Casimir inequalities for a spin-½ Heisenberg strip with five sites, one square and two hexagons per cell

Each cell n ∈ ℤ has spins aₙ, bₙ, cₙ, dₙ and fₙ of length ½ (ħ = 1), and

H = Σₙ [4 (aₙ·bₙ + aₙ·dₙ + dₙ·bₙ₊₁) + bₙ·cₙ + bₙ·fₙ + cₙ·aₙ₊₁ + fₙ·aₙ₊₁].

Bound the ground-state energy per cell, e, in exact rationals by adding angular momenta.

Bounds and percentage ranges are rounded outwards (lower ends down, upper ends up), but a fraction's decimal after ≈ is rounded to the nearest. The gap and percentages come from the printed bounds.

Averaged over n, let x = ⟨aₙ·bₙ⟩, y = ⟨aₙ·dₙ + dₙ·bₙ₊₁⟩/2 and z = ⟨bₙ·cₙ + bₙ·fₙ + cₙ·aₙ₊₁ + fₙ·aₙ₊₁⟩/4, so that e = 4x + 8y + 4z. A block here is two groups of spins, with one coupling inside each and one between them. The pairs in a group of total length A add up to [A(A + 1) − Σs(s + 1)]/2, and groups of lengths A ≥ B have a scalar product in [−B(A + 1), AB]. A block's lowest level, averaged over its images under the lattice's symmetries, is a linear inequality on the means, and a linear program combines these.

Single bonds give x ≥ −3/4, y ≥ −3/4 and z ≥ −3/4, so e ≥ −3 − 6 − 3 = −12.

Blocks of three spins:
- b₁·(a₁ + c₁) ≥ −½×(1 + 1), so x + z ≥ −1 (the last optimum had −3/2).
- d₁·(a₁ + b₂) ≥ −½×(1 + 1), so y ≥ −1/2 (was −3/4).
Then e = 4(x + z) + 8y ≥ −4 − 4 = −8. An optimal point is x = −1/2, y = −1/2, z = −1/2.

Blocks of four spins:
- b₂·(d₁ + a₂ + c₂) ≥ −½×(3/2 + 1), so x + y + z ≥ −5/4 (was −3/2).
Then e = 4(x + y + z) + 4y ≥ −5 − 2 = −7. An optimal point is x = −1/2, y = −1/2, z = −1/4. Such blocks of five or six gain nothing in x, y and z alone.

All two-group blocks of up to six among seven consecutive spins (ordered a₁, b₁, c₁, d₁, f₁, a₂, …), with 15 unknowns, stay at −7.

From above, take products of blocks in which two groups at full length are coupled to their least total spin. The projection theorem gives the moments, and a bond between blocks has their product. Periods of 1 and 2 cells were searched.
- Single spins, repeated every two cells: point a₁, c₁, f₁, b₂, d₂ up and b₁, d₁, a₂, c₂, f₂ down. Then x = −1/4, y = −1/4 and z = −1/4, so e ≤ −4.
- Pairs, repeated every two cells: couple a₁ with b₁ to a singlet, so that ⟨a₁·b₁⟩ = −3/4; likewise d₁ with b₂; likewise a₂ with d₂; point c₁, f₁, c₂, f₂ up. Then x = (−3/4 + 0)/2 = −3/8, y = (2×0 − 2×3/4)/4 = −3/8 and z = 0, so e ≤ −9/2 = −4.5.
- Up to five spins, repeated every two cells: couple a₁ + b₂ (spin 1) with d₁ to total spin ½, pointing up, so that, for example, ⟨a₁·d₁⟩ = −1/2, ⟨aᶻ₁⟩ = 1/3 and ⟨dᶻ₁⟩ = −1/6; likewise a₂ + b₃ with d₂, pointing down; point c₁, f₁ up and c₂, f₂ down. Then x = −1/9, y = −1/2 and z = −1/6, so e ≤ −46/9 ≈ −5.1111.

Numerically, locally translation-invariant density matrices on 11 spins certify e ≥ −6.215 (0.6 s for the best cluster tried), and a matrix-product state of bond dimension 32 certifies e ≤ −6.069 (1 s). The gap between the rational bounds −7 and −46/9 is 1.89, about 31% of |e| ≈ 6.069. By the numerical bounds, the rational lower bound's own error is 41 to 50% of that gap.

The matrix-product state has x = −0.385, y = −0.437 and z = −0.258 (uncertified). Its excess over −7 is the sum of each inequality's slack times its multiplier:

inequality | slack | multiplier | product
x + y + z ≥ −5/4 | 0.170 | 4 | 0.680
y ≥ −1/2 | 0.063 | 4 | 0.252

These products, from the rounded means, add up to 0.932.

With coupling J on the z bonds, e = 4x + 8y + 4Jz. Other blocks then matter too:
- a₁·(b₁ + d₁) ≥ −½×(1 + 1), so x + y ≥ −1.
- a₂·(c₁ + f₁ + b₂ + d₂) ≥ −½×(2 + 1), so x + y + 2z ≥ −3/2.
- a₂·(c₁ + f₁ + d₂) ≥ −½×(3/2 + 1), so y + 2z ≥ −5/4.
- b₁·(c₁ + f₁) ≥ −½×(1 + 1), so z ≥ −1/2.

J | optimal x, y, z | e ≥
0 to 2 | −1/2, −1/2, −1/4 | −6 − J
2 to 4 | −1/4, −1/2, −3/8 | −5 − (3/2)J
4 to 16 | −1/4, −1/4, −1/2 | −3 − 2J